Bound states of a waveguide link with two leads

· · A · · B C · ↑
↑ · D · · E F G H
I J K L M N · O ·
P Q · · R · · · ·
S · · · · · · · ·

The lettered columns are 2, 2, 1, 1, 2, 2, 2, 1 and 2 wide, and the rows, from the top, 2, 2, 2, 1 and 2 high. Each arrow continues its row or column to infinity. With hard walls, bound the eigenvalues λₙ of −∇² below the continuum.

Bounds are rounded outwards (lower ones down, upper ones up). Gaps and binding energies come from the printed numbers.

The leads are 2 wide, so the continuum's edge is π²/4 = 2.467401. Hersch's method gives each shared border its own number p, and adds p∫ψ² over that border to the energy on one side and −p∫ψ² on the other, which changes nothing in total. Each piece then separates into intervals with these Robin coefficients at their ends (∞ at walls), and λ₁ is at least the lowest piece's level. The table gives each interval's two coefficients and its ground state, with rounded constants and coordinates measured within the piece, and adds up the exact levels, each rounded down.

piece | x ends: ground state | y ends: ground state | level ≥
A | (∞, ∞): sin(πx) | (−2.97, ∞): sinh(2.97(2−y)) | 9.869 − 8.821 = 1.048
B | (∞, −0.12): sin(0.701x) | (−0.08, ∞): sin(0.731(2−y)) | 0.490 + 0.534 = 1.024
C | (0.12, ∞): sin(0.855(2−x)) | (−0.29, ∞): sin(0.538(2−y)) | 0.731 + 0.289 = 1.020
D | (∞, ∞): sin(πx) | (−2.97, 2.97): exp(−2.97y) | 9.869 − 8.821 = 1.048
E | (∞, 0.16): sin(0.876x) | (0.58, 0.08): cos(0.505y − 0.85) | 0.766 + 0.255 = 1.021
F | (−0.16, 0.87): sin(0.380(2−x) + 0.41) | (∞, 0.29): sin(0.936y) | 0.144 + 0.875 = 1.019
G | (−0.87, 0.72): cosh(0.903(1−x) + 1.1) | (2.97, ∞): sin(1.36(2−y)) | −0.816 + 1.840 = 1.024
H | (−0.72, ∞): sinh(0.600(2−x)) | (∞, 1.2): sin(1.18y) | −0.361 + 1.396 = 1.035
I | (∞, −0.04): sin(0.759x) | (0.19, 1.2): sin(0.669(2−y) + 0.51) | 0.576 + 0.447 = 1.023
J | (0.04, −0.39): cosh(0.494x + 0.081) | (0.91, ∞): sin(1.13(2−y)) | −0.245 + 1.266 = 1.021
K | (0.39, −0.79): cosh(0.900x + 0.46) | (∞, 2.97): sin(1.36y) | −0.811 + 1.840 = 1.029
L | (0.79, −1.15): cosh(1.19x + 0.80) | (∞, ∞): sin(πy/2) | −1.426 + 2.467 = 1.041
M | (1.15, −0.7): sinh(0.676x + 0.67) | (1.44, ∞): sin(1.22(2−y)) | −0.458 + 1.487 = 1.029
N | (0.7, ∞): sin(1.07(2−x)) | (∞, −0.58): sinh(0.352y) | 1.153 − 0.124 = 1.029
O | (∞, ∞): sin(πx) | (∞, −2.97): sinh(2.97y) | 9.869 − 8.821 = 1.048
P | (∞, −0.16): sin(0.668x) | (1.22, −0.19): sin(0.767y + 0.56) | 0.445 + 0.587 = 1.032
Q | (0.16, ∞): sin(0.876(2−x)) | (∞, −0.91): sin(0.515y) | 0.766 + 0.265 = 1.031
R | (∞, ∞): sin(πx/2) | (∞, −1.44): sinh(1.20y) | 2.467 − 1.442 = 1.025
S | (∞, ∞): sin(πx/2) | (∞, −1.22): sinh(1.20y) | 2.467 − 1.441 = 1.026

The leads at H and I, with p = −1.2, have π²/4 − 1.2² ≥ 1.027. So λ₁ ≥ 1.019.

Cutting off a lead 1.5 widths down with a Robin wall of coefficient κ leaves a tail that costs at least its threshold minus κ². So λₙ is at least the smaller of that and the cut region's n-th level, which finite elements bound by Lehmann–Goerisch. The same functions, with tails that decay at the rate κ, give upper bounds. Binding is the edge minus the upper bound.

n | κ | lower | upper | binding/edge | gap/binding
1 | 1.163 | 1.11427 | 1.11429 | 54.8% | 0.0015%
2 | 1.045 | 1.37362 | 1.37365 | 44.3% | 0.0027%
3 | 0.701 | 1.97569 | 1.97583 | 19.9% | 0.028%
4 | 0.5161 | 2.20071 | 2.20088 | 10.8% | 0.064%
5 | 0.2545 | 2.40252 | 2.40257 | 2.63% | 0.077%

Neumann cuts at the arrows' tails leave level 6 at or above 2.595, so exactly five levels lie below the edge. The maps give the trial probabilities in percent (uncertified), with the sign of ψ, or ± where both signs matter.

n = 1, with under 1% in the leads:
 ·  · <1  ·  · 20 21  ·  ·
 ·  · <1  ·  · 28 29  1 <1
<1 <1 <1 <1 <1  1  · <1  ·
<1 <1  ·  · <1  ·  ·  ·  ·
<1  ·  ·  ·  ·  ·  ·  ·  ·

n = 2, with 2% in the leads:
  ·   ·  <1   ·   ·  <1  <1   ·   ·
  ·   ·  <1   ·   ·  <1  <1  <1  <1
+38 +35  +2  <1  <1  <1   ·  <1   ·
+13  +8   ·   ·  <1   ·   ·   ·   ·
 +2   ·   ·   ·   ·   ·   ·   ·   ·

n = 3, with under 1% in the leads:
  ·   ·  <1   ·   ·  −1  −2   ·   ·
  ·   ·  <1   ·   ·  +5  −1  −1  <1
 −1  +1  +3  +7 +50 +24   ·  <1   ·
 <1  <1   ·   ·  +4   ·   ·   ·   ·
 <1   ·   ·   ·   ·   ·   ·   ·   ·

n = 4, with 16% in the leads:
  ·   ·  <1   ·   ·  −5  ±1   ·   ·
  ·   ·  <1   ·   ·  −4 +12 +21 +38
 <1  <1  <1  +1  +2  <1   ·  <1   ·
 <1  <1   ·   ·  <1   ·   ·   ·   ·
 <1   ·   ·   ·   ·   ·   ·   ·   ·

n = 5, with 9% in the leads:
  ·   ·  <1   ·   ·  +2  +5   ·   ·
  ·   ·  <1   ·   ·  −9  ±1  <1  −1
 −9 +20 +16  +8  ±3 −11   ·  <1   ·
 −4  +1   ·   ·  <1   ·   ·   ·   ·
 −1   ·   ·   ·   ·   ·   ·   ·   ·